Beyond T2 with three-electron density matrices: singlet AsH₂⁺ with As–H at 2.2 Å, (6e, 6o)

The model geometry, chosen for the singlet, is C2v, with these bond lengths in Å: each As–H 1.53. Angle: H1–As–H2 91°. From there As–H1 and As–H2 are set to 2.2 Å, the pieces moving rigidly. H is the Coulomb Hamiltonian of 6 electrons in the 6 natural orbitals of a ¹A₁ CASSCF/cc-pVDZ solution, with 14 inner orbitals (7 a₁, 1 a₂, 3 b₁, 3 b₂) kept full. This finite model is defined by its integrals in double precision, and its lower bounds say nothing about the continuum.

Orbitals (C2v labels; main atomic weights):
1 (a₁): As 4s
2 (b₂): σ(As–H); As 4p 55%, H 1s 44%
3 (a₁): σ(As–H); As 4p 60%, H 1s 37%
4 (b₂): σ*(As–H); H 1s 56%, As 4p 43%
5 (a₁): σ*(As–H); H 1s 58%, As 4p 38%
6 (b₁): As 4pπ

The determinant Φ with occupations |222000⟩ lies at −2234.8250 hartree. E is H's lowest singlet eigenvalue, in millihartree (mEh) from there, and −E will be called the correlation energy. How much of the gap that the two-electron conditions leave do the four three-electron conditions close, and which of them matter?

Energy bounds are rounded outwards (lower ones down, upper ones up). The gaps and percentages that follow come from the printed numbers.

⟨H⟩ is linear in the one- and two-electron density matrices (the moments), so its minimum under conditions that every state obeys is a lower bound, here certified in interval arithmetic. The minimizing moments are called the optimum. With annihilators a, occupations n = a†a and their total N, ⟨B†B⟩ ≥ 0 for any linear combination B of monomials aa (D), a†a† (Q) or a†a (G). For aaa (T1) or a†aa (T2), the three-electron terms cancel in ⟨B†B + BB†⟩ ≥ 0. The moments are spin-invariant, and obey the sum rules ⟨X(N − 6)⟩ = ⟨XS_z⟩ = 0 for X = 1 or a†a.

Full CI (56 ¹A₁ functions) gives a state Ψ with the leading weights |222000⟩ 0.829, |211110⟩ 0.066, |202200⟩ 0.030, |220020⟩ 0.023, |202020⟩ 0.011, |220200⟩ 0.010. Ψ proves E ≤ −104.7860 and is numerically exact, so a lower bound's gap to that is its own slack. With two-electron moments alone:
conditions | E ≥ | gap | gap over −E | seconds
DQG | −110.75 | 5.964 | 5.7% | 0.1
DQG+T1 | −106.373 | 1.587 | 1.5% | 0.2
DQG+T1+T2 | −104.9223 | 0.1363 | 0.13% | 0.5

T1 and T2 each ask only that a sum of two squares be positive. With three-electron moments as further unknowns, each square can be held positive alone: ⟨B†B⟩ ≥ 0 for B of type aaa (D3) and a†a†a† (Q3), which add up to T1, and a†aa (E3) and a†a†a (F3), which add up to T2. The sum rules, now also with X = a†a†aa, tie the 20 electron triples to the 15 pairs. The unknowns grow from 135 to 895, and the new conditions are matrices of these sizes, by spatial symmetry.
operators | a₁ | a₂ | b₁ | b₂
D3, Q3, spin 1/2 | 23 | 12 | 13 | 22
D3, Q3, spin 3/2 | 4 | 6 | 4 | 6
E3, F3, spin 1/2 | 72 | 36 | 40 | 68
E3, F3, spin 3/2 | 27 | 18 | 17 | 28

Each line below adds some of them to DQG+T1+T2. An eigenvalue is the least value of a condition's mean square over B with coefficients of norm 1, and the last column has those below −10⁻⁵ of the conditions left out, at the optimum found. That optimum is uncertified. Its three-electron moments do not enter ⟨H⟩ and need not be unique, so one violated inequality can sometimes be mended at no cost, even where the whole condition cannot.
added | E ≥ | gap over −E | share of the DQG+T1+T2 gap closed | seconds | eigenvalues
D3 and Q3 | −104.9167 | 0.12% | 4.1% | 2.2 | E3 −0.0014, F3 −0.0016
E3 | −104.8226 | 0.035% | 73% | 3.1 | D3 −0.00003, Q3 −0.00031, F3 −0.00040
F3 | −104.8241 | 0.036% | 72% | 3.0 | D3 −0.0010, Q3 −0.00006, E3 −0.0011
E3 and F3 | −104.7892 | 0.0031% | 98% | 3.2 | –
all four | −104.7890 | 0.0029% | 98% | 3.4 | –

With D3 and Q3, the optimum violates F3, for example on orbitals 2 [σ(As–H)] and 6 [As 4pπ]. For B = a†₂↑a†₆↑a₆↓, B†B = (1−n₂↑)(1−n₆↑)n₆↓ = n₆↓ − n₂↑n₆↓ − n₆↑n₆↓ + n₂↑n₆↑n₆↓ has the rounded mean 0.00000 in Ψ, but −0.00015 in that optimum. T2 lets this pass, because the optimum's ⟨BB†⟩ is just large enough to make up for it. Imposing this inequality alone gains next to nothing.

The optima can be compared with Ψ. In this selection, n with no arrow counts both spins, and S is an orbital's spin.
rounded mean of | Ψ | all four | DQG+T1+T2 | DQG
n₁ | 1.967 | 1.967 | 1.967 | 1.958
n₂ | 1.837 | 1.837 | 1.836 | 1.831
n₃ | 1.837 | 1.837 | 1.836 | 1.822
n₄ | 0.162 | 0.162 | 0.163 | 0.171
n₅ | 0.154 | 0.154 | 0.154 | 0.159
n₆ | 0.043 | 0.043 | 0.044 | 0.059
a†₄↑a†₄↓a₂↓a₂↑ | −0.173 | −0.173 | −0.174 | −0.197
a†₅↑a†₅↓a₃↓a₃↑ | −0.154 | −0.154 | −0.154 | −0.161
a†₅↑a†₅↓a₂↓a₂↑ | −0.104 | −0.104 | −0.103 | −0.079
S₄·S₅ | −0.051 | −0.051 | −0.051 | −0.047
S₂·S₃ | −0.050 | −0.050 | −0.050 | −0.048

So −104.7890 ≤ E ≤ −104.7860. The three-electron conditions divide the gap by about 0.1363/0.0030 = 45, for 6.8 times the run time.